H₆⁵⁺ as an even chain of six, lowest π state: a lower bound from the local energy, built term by term

An electron moves around these fixed nuclei, with positions (x, y, z) in bohr:
  1: charge 1 at (0, 0, −9)
  2: charge 1 at (0, 0, −5.4)
  3: charge 1 at (0, 0, −1.8)
  4: charge 1 at (0, 0, 1.8)
  5: charge 1 at (0, 0, 5.4)
  6: charge 1 at (0, 0, 9)
E is the lowest level that is odd in x. In atomic units, without the constant repulsion between the nuclei, H = −∇²/2 + V, where V is the sum over the nuclei of −(charge)/(distance from the nucleus). The lowest such state is χ = x times a positive function, as it has no nodes beyond those that its symmetry forces. Since ∇²χ = 0, ∇²(χf) = χΔf, where Δf = ∇²f + 2∇χ·∇f/χ.
A variational calculation with many Gaussians gives E ≈ −0.9449 (computed). The task is to prove a lower bound without a basis set.

Terms that are alike share a coefficient, and are written as sums:
  Σ is over all the nuclei
  Σ_A is over nuclei 1 and 6
  Σ_B is over nuclei 2 and 5
  Σ_C is over nuclei 3 and 4
  Σ_K is over the pairs (1, 2) and (6, 5), 3.6 apart
  Σ_L is over the pairs (2, 3) and (5, 4), 3.6 apart
  Σ_M is over the pair (3, 4), 3.6 apart
Inside a sum, a is the electron's distance from the first nucleus and b from the second. So |∇a| = 1 and Δa = 4/a, and c = ∇a·∇b is the cosine of the angle between the directions to the two nuclei. Also r² = x² + y² + z².

The local energy of φ = χ exp(−S) is
  W = Hφ/φ = V + ΔS/2 − |∇S|²/2.
For any state ψ of this symmetry, integration by parts gives ⟨ψ|H − W|ψ⟩ = ∫|∇ψ − ψ∇φ/φ|²/2 ≥ 0, so E ≥ inf W (Barta's inequality). Here S must be finite inside the region. It may have cusps, but no kink across a surface, which would add a delta function to W. W is concave in the coefficients of S, so optimizing them is a convex problem with one constraint for each configuration, and only a few constraints are active. Adding a multiple of f to S changes W at the rate Δf/2 − ∇S·∇f. It can raise the best bound by at most its coefficient times the sum of these rates, weighted by the active constraints' Lagrange multipliers. Limits are for ε → 0⁺. Where W diverges, the constraint is that its leading coefficient is not negative, and the rates are those of that coefficient. The rates use the printed coefficients. Multipliers and optimized values are only computed. The multipliers add up to 1, apart from those where W diverges, and negligible ones are left out. “Proved” means that W ≥ the bound was verified for all configurations by interval arithmetic on boxes, with 1/r as a coordinate far away, and with each pole bounded through its coefficient. Proved bounds are rounded down, and the gaps and their percentages come from the bounds and E as printed.

Start with S = α Σ_A(a) + β Σ_B(a) + γ Σ_C(a), a product of orbitals on all the nuclei. W's poles at the nuclei must not be negative, so α ≥ 1/2, β ≥ 1/2 and γ ≥ 1/2. But far away all the ∇a are parallel, so |∇S|² tends to at least 9, and the best bound is only −9/2. S needs each cusp only near its own nucleus.

Each new term comes from a scan of simple ones, with additive constants sized from the variational calculation. Every candidate in turn is added, with all the coefficients roughly optimized, and one is picked by how close its bound comes to the computed E, with a penalty for a long formula. The other candidates shown are sampled afterwards, favouring those that gain, but leaving out any that beat it or nearly tie. Pairs of the candidates shown are tried too, though some may be skipped. A pair is kept only if it looks clearly better than those tried that include the term picked and have no tiny coefficient. The search also tries dropping a term that it added earlier, or changing any additive constant in it. These tries are reported only when they are adopted.

Round 1. About 180 candidates are tried for a term δf, including these:
  f = Σ_C(√(20 + a²)), Δf = Σ_C(5/√(20 + a²) − a²/((20 + a²)√(20 + a²))).
  f = √(20 + r²), Δf = 5/√(20 + r²) − r²/((20 + r²)√(20 + r²)).
  f = ln(Σ_A(exp(−0.4a)) + Σ_B(exp(−0.4a)) + 2 Σ_C(exp(−0.4a))).
  f = ln(Σ(1/(30 + a²))), for which, with m for the sum, ∇m = Σ((−2a/(30 + a²)²)∇a), Δm = Σ(8a²/(30 + a²)³ − 10/(30 + a²)²) and Δf = Δm/m − |∇m|²/m².
With all the coefficients optimized again:
  f | best δ | bound
  Σ_C(√(20 + a²)) | −1.3 | −1.052
  √(20 + r²) | −2.5 | −1.087
  ln(Σ_A(exp(−0.4a)) + Σ_B(exp(−0.4a)) + 2 Σ_C(exp(−0.4a))) | −1.8 | −0.951
  ln(Σ(1/(30 + a²))) | no gain (meaning under about 1% of what is left to gain)
Keep ln(Σ_A(exp(−0.4a)) + Σ_B(exp(−0.4a)) + 2 Σ_C(exp(−0.4a))), so that S = α Σ_A(a) + β Σ_B(a) + γ Σ_C(a) + δ ln(Σ_A(exp(−0.4a)) + Σ_B(exp(−0.4a)) + 2 Σ_C(exp(−0.4a))).
With δ = −1.84, γ = 0.01, β = 0.126 and α = 0.1, E ≥ −0.9514 is proved, which leaves a gap of 0.0065 to the computed E.
At the optimum, the active constraints are:
  (1) (2.2, 0, 1.6), 2.2 from nucleus 4: multiplier 0.79
  (2) (2.2, 0, 5.3), 2.2 from nucleus 5: multiplier 0.16
  (3) (0, 0, 12.1), 3.1 from nucleus 6: multiplier 0.05

Round 2. About 170 candidates are tried for a term ηf, including these:
  f = Σ_L(ln(a + b)), Δf = Σ_L(4/(a(a + b)) + 4/(b(a + b)) − 2(1 + c)/(a + b)²).
  f = ln(Σ(1/(5 + a)⁴)), for which, with m for the sum, ∇m = Σ((−4/(5 + a)⁵)∇a), Δm = Σ(20/(5 + a)⁶ − 16/(a(5 + a)⁵)) and Δf = Δm/m − |∇m|²/m².
  f = Σ_A(1/(10 + a²)), Δf = Σ_A(8a²/(10 + a²)³ − 10/(10 + a²)²).
  f = Σ_M(1/(10 + ab)), Δf = Σ_M(−4a/(b(10 + ab)²) − 4b/(a(10 + ab)²) − 2c/(10 + ab)² + 2a²/(10 + ab)³ + 2b²/(10 + ab)³ + 4abc/(10 + ab)³).
  f = Σ_L(1/(a² + b²)), Δf = Σ_L(−20/(a² + b²)² + 8a²/(a² + b²)³ + 8b²/(a² + b²)³ + 16abc/(a² + b²)³).
With all the coefficients optimized again:
  f | rates at (1), (2), (3) | weighted sum | best η | bound
  Σ_L(ln(a + b)) | 0.0015, −0.069, −0.19 | −0.019 | −0.16 | −0.9487
  ln(Σ(1/(5 + a)⁴)) | 0.012, 0.012, 0.31 | 0.027 | 0.082 | −0.9495
  Σ_A(1/(10 + a²)) | 0.00031, −0.0018, 0.012 | 0.00056 | 2.7 | −0.9503
  Σ_M(1/(10 + ab)) | 0.00079, 0.0028, 0.0012 | 0.0011 | 2.4 | −0.9495
  Σ_L(1/(a² + b²)) | 0.0039, 0.0093, 0.0020 | 0.0047 | 0.24 | −0.9502
Keep Σ_L(ln(a + b)), so that S = α Σ_A(a) + β Σ_B(a) + γ Σ_C(a) + δ ln(Σ_A(exp(−0.4a)) + Σ_B(exp(−0.4a)) + 2 Σ_C(exp(−0.4a))) + η Σ_L(ln(a + b)).
With η = −0.16, δ = −1.99, γ = 0.012, β = 0.1444 and α = 0.068, E ≥ −0.9489 is proved, which leaves a gap of 0.0040.
At the optimum, the active constraints are:
  (1) (2.4, 0, 2.3), 2.5 from nucleus 4: multiplier 0.54
  (2) (2.7, 0, 4.9), 2.7 from nucleus 5: multiplier 0.23
  (3) (1.3, 0, 0), 2.2 from nuclei 3 and 4: multiplier 0.16
  (4) (0, 0, 12.6), 3.6 from nucleus 6: multiplier 0.04
  (5) (0, 0, 3.3), 1.5 from nucleus 4: multiplier 0.03

Round 3. About 170 candidates are tried for a term ζf, including these:
  f = ln(Σ(1/(30 + a²))).
  f = ln(Σ(exp(−0.5a))), for which, with m for the sum, ∇m = Σ((−0.5 exp(−0.5a))∇a), Δm = Σ((0.25 − 2/a) exp(−0.5a)) and Δf = Δm/m − |∇m|²/m².
  f = ln(Σ_A(exp(−0.25a)) + Σ_B(exp(−0.25a)) + 0.5 Σ_C(exp(−0.25a))).
  f = z²/√(10 + r²), Δf = −9z²/((10 + r²)√(10 + r²)) + 3r²z²/((10 + r²)²√(10 + r²)) + 2/√(10 + r²).
  f = z²/(20 + r²), Δf = 2/(20 + r²) − 18z²/(20 + r²)² + 8r²z²/(20 + r²)³.
  f = ln(2 Σ_A(exp(−0.25a)) + Σ_B(exp(−0.25a)) + Σ_C(exp(−0.25a))).
With all the coefficients optimized again:
  f | rates at (1), (2), (3), (4), (5) | weighted sum | best ζ | bound
  ln(Σ(1/(30 + a²))) | −0.0036, 0.014, −0.059, 0.13, −0.088 | −0.0056 | −0.29 | −0.9475
  ln(Σ(exp(−0.5a))) | 0.0237, 0.0603, −0.181, 0.355, −0.372 | 0.00075 | no gain
  ln(Σ_A(exp(−0.25a)) + Σ_B(exp(−0.25a)) + 0.5 Σ_C(exp(−0.25a))) | 0.0043, 0.018, −0.072, 0.19, −0.18 | −0.0029 | −0.12 | −0.9485
  z²/√(10 + r²) | −0.037, −0.29, 0.29, −1.4, −0.59 | −0.11 | −0.020 | −0.9473
  z²/(20 + r²) | −0.011, −0.033, 0.046, −0.041, −0.10 | −0.011 | −0.078 | −0.9483
  ln(2 Σ_A(exp(−0.25a)) + Σ_B(exp(−0.25a)) + Σ_C(exp(−0.25a))) | 0.0066, 0.020, −0.082, 0.19, −0.17 | −0.0025 | −0.14 | −0.9485
Keep z²/√(10 + r²), so that S = α Σ_A(a) + β Σ_B(a) + γ Σ_C(a) + δ ln(Σ_A(exp(−0.4a)) + Σ_B(exp(−0.4a)) + 2 Σ_C(exp(−0.4a))) + η Σ_L(ln(a + b)) + ζz²/√(10 + r²).
With ζ = −0.02, η = −0.166, δ = −1.86, γ = 0.032, β = 0.155 and α = 0.0687, E ≥ −0.9474 is proved, which leaves a gap of 0.0025.
At the optimum, the active constraints are:
  (1) (2.15, 0, 1.27), 2.2 from nucleus 4: multiplier 0.6
  (2) (4, 0, 2.8), 4.1 from nucleus 4: multiplier 0.22
  (3) (1.8, 0, 5.5), 1.8 from nucleus 5: multiplier 0.11
  (4) (0, 0, 2.8), 1.0 from nucleus 4: multiplier 0.05
  (5) (0, 0, 12), 3.0 from nucleus 6: multiplier 0.02

Round 4. About 160 candidates are tried for a term κf, including these:
  f = Σ_L(a/(1 + b)), Δf = Σ_L(4/(a(1 + b)) − 4a/(b(1 + b)²) − 2c/(1 + b)² + 2a/(1 + b)³).
  f = ln(Σ(exp(−0.6a))), for which, with m for the sum, ∇m = Σ((−0.6 exp(−0.6a))∇a), Δm = Σ((0.36 − 2.4/a) exp(−0.6a)) and Δf = Δm/m − |∇m|²/m².
  f = √(10 + r²), Δf = 5/√(10 + r²) − r²/((10 + r²)√(10 + r²)).
  f = Σ_C(√(2 + a²)), Δf = Σ_C(5/√(2 + a²) − a²/((2 + a²)√(2 + a²))).
One more from the sample is left out, because its weighted sum of rates is unreliable.
With all the coefficients optimized again:
  f | rates at (1), (2), (3), (4), (5) | weighted sum | best κ | bound
  Σ_L(a/(1 + b)) | 0.022, 0.072, 0.091, 0.17, −0.019 | 0.047 | 0.0023 | −0.94723
  ln(Σ(exp(−0.6a))) | −0.0300, 0.246, −0.128, −0.643, 0.349 | −0.0031 | no gain
  √(10 + r²) | 0.177, −0.326, −0.158, 0.236, −1.00 | 0.0089 | 0.040 | −0.94710
  Σ_C(√(2 + a²)) | 0.336, −0.756, −0.340, 1.07, −2.05 | 0.010 | 0.013 | −0.94719
Keep √(10 + r²), so that S = α Σ_A(a) + β Σ_B(a) + γ Σ_C(a) + δ ln(Σ_A(exp(−0.4a)) + Σ_B(exp(−0.4a)) + 2 Σ_C(exp(−0.4a))) + η Σ_L(ln(a + b)) + ζz²/√(10 + r²) + κ√(10 + r²).
With κ = 0.04, ζ = −0.02, η = −0.136, δ = −1.883, γ = 0.012, β = 0.142 and α = 0.074, E ≥ −0.9472 is proved, which leaves a gap of 0.0023.
At the optimum, the active constraints are:
  (1) (1.9, 0, 1.6), 1.9 from nucleus 4: multiplier 0.477
  (2) (3.7, 0, 2.6), 3.8 from nucleus 4: multiplier 0.41
  (3) (1.7, 0, 5.4), 1.7 from nucleus 5: multiplier 0.07
  (4) (0, 0, 2.7), 0.90 from nucleus 4: multiplier 0.04
  (5) (0.7, 0, 0), 1.9 from nuclei 3 and 4: multiplier 0.003

Round 5. About 140 candidates are tried for a term νf, including these:
  f = Σ_K(ab/(1 + a + b)), Δf = Σ_K(4a/(b(1 + a + b)) + 4b/(a(1 + a + b)) + 2c/(1 + a + b) − 2a(3 + c)/(1 + a + b)² − 2b(3 + c)/(1 + a + b)² + 4ab(1 + c)/(1 + a + b)³).
  f = Σ_K((a − b)⁴), Δf = Σ_K(16(a − b)³/a − 16(a − b)³/b + 24(1 − c)(a − b)²).
  f = Σ_K((a − b)³), Δf = Σ_K(−12a²/b + 48a + 12b²/a − 48b − 12ac + 12bc).
  f = Σ_M(ab/(a + b)), Δf = Σ_M(4a/(b(a + b)) + 4b/(a(a + b)) + 2c/(a + b) − 2a(3 + c)/(a + b)² − 2b(3 + c)/(a + b)² + 4ab(1 + c)/(a + b)³).
  f = Σ_B(ln(20 + a²)), Δf = Σ_B(10/(20 + a²) − 4a²/(20 + a²)²).
  f = Σ_B(ln(10 + a²)), Δf = Σ_B(10/(10 + a²) − 4a²/(10 + a²)²).
With all the coefficients optimized again:
  f | rates at (1), (2), (3), (4), (5) | weighted sum | best ν | bound
  Σ_K(ab/(1 + a + b)) | 0.110, −0.206, 0.0941, 0.495, 0.301 | −0.0047 | −0.050 | −0.94694
  Σ_K((a − b)⁴) | −12, 24, 32, −93, −48 | 2.5 | 0.000088 | −0.94692
  Σ_K((a − b)³) | −2.9, 5.6, 7.2, −19, −10 | 0.63 | 0.00065 | −0.94683
  Σ_M(ab/(a + b)) | 0.108, −0.195, −0.0680, 1.13, 0.239 | 0.013 | no gain
  Σ_B(ln(20 + a²)) | 0.050, −0.093, 0.064, 0.21, 0.14 | −0.00098 | no gain
  Σ_B(ln(10 + a²)) | 0.0526, −0.123, 0.128, 0.330, 0.156 | −0.0027 | no gain
Keep Σ_K((a − b)³), so that S = α Σ_A(a) + β Σ_B(a) + γ Σ_C(a) + δ ln(Σ_A(exp(−0.4a)) + Σ_B(exp(−0.4a)) + 2 Σ_C(exp(−0.4a))) + η Σ_L(ln(a + b)) + ζz²/√(10 + r²) + κ√(10 + r²) + ν Σ_K((a − b)³).
With ν = 0.0007, κ = 0.08, ζ = −0.026, η = −0.106, δ = −1.89, γ = 0, β = 0.149 and α = 0.048, E ≥ −0.94689 is proved, which leaves a gap of 0.0020.
At the optimum, the active constraints are:
  (1) (3.4, 0, 2.1), 3.4 from nucleus 4: multiplier 0.454
  (2) (1.76, 0, 1.66), 1.8 from nucleus 4: multiplier 0.41
  (3) (2.6, 0, 5.3), 2.6 from nucleus 5: multiplier 0.1
  (4) (0, 0, 2.7), 0.90 from nucleus 4: multiplier 0.03
  (5) (0, 0, 4.8), 0.60 from nucleus 5: multiplier 0.006

Round 6. About 130 candidates are tried for a term τf, including these:
  f = Σ_L((a − b)⁴), Δf = Σ_L(16(a − b)³/a − 16(a − b)³/b + 24(1 − c)(a − b)²).
  f = ln(Σ(a)), for which, with m for the sum, ∇m = Σ((1)∇a), Δm = Σ(4/a) and Δf = Δm/m − |∇m|²/m².
  f = Σ_L(1/(a + b)), Δf = Σ_L(−4/(a(a + b)²) − 4/(b(a + b)²) + 4(1 + c)/(a + b)³).
  f = Σ_L(1/(a² + b²)).
  f = Σ_B(1/(20 + a²)), Δf = Σ_B(8a²/(20 + a²)³ − 10/(20 + a²)²).
With all the coefficients optimized again:
  f | rates at (1), (2), (3), (4), (5) | weighted sum | best τ | bound
  Σ_L((a − b)⁴) | 18, 11, 8.8, 28, −22 | 14 | 0.0000068 | −0.94675
  ln(Σ(a)) | −0.0294, 0.0273, −0.0251, 0.0916, 0.135 | −0.0011 | −0.15 | −0.94670
  Σ_L(1/(a + b)) | 0.0157, −0.00485, 0.0168, −0.225, −0.310 | −0.0018 | −0.47 | −0.94648
  Σ_L(1/(a² + b²)) | 0.0074, −0.00023, 0.0099, −0.15, −0.090 | −0.00078 | no gain
  Σ_B(1/(20 + a²)) | 0.0018, −0.00073, 0.00034, −0.0079, −0.012 | 0.00024 | 1.9 | −0.94664
Keep Σ_L(1/(a + b)), so that S = α Σ_A(a) + β Σ_B(a) + γ Σ_C(a) + δ ln(Σ_A(exp(−0.4a)) + Σ_B(exp(−0.4a)) + 2 Σ_C(exp(−0.4a))) + η Σ_L(ln(a + b)) + ζz²/√(10 + r²) + κ√(10 + r²) + ν Σ_K((a − b)³) + τ Σ_L(1/(a + b)).
With τ = −0.5, ν = 0.001, κ = 0.09, ζ = −0.04, η = −0.31, δ = −1.947, γ = 0.0145, β = 0.1732 and α = 0.0058, E ≥ −0.94652 is proved, which leaves a gap of 0.0016.

In all, S = 0.0058 Σ_A(a) + 0.1732 Σ_B(a) + 0.0145 Σ_C(a) − 1.947 ln(Σ_A(exp(−0.4a)) + Σ_B(exp(−0.4a)) + 2 Σ_C(exp(−0.4a))) − 0.31 Σ_L(ln(a + b)) − 0.04z²/√(10 + r²) + 0.09√(10 + r²) + 0.001 Σ_K((a − b)³) − 0.5 Σ_L(1/(a + b))
gives E ≥ −0.94652. The gap is 0.17% of the binding energy, −E.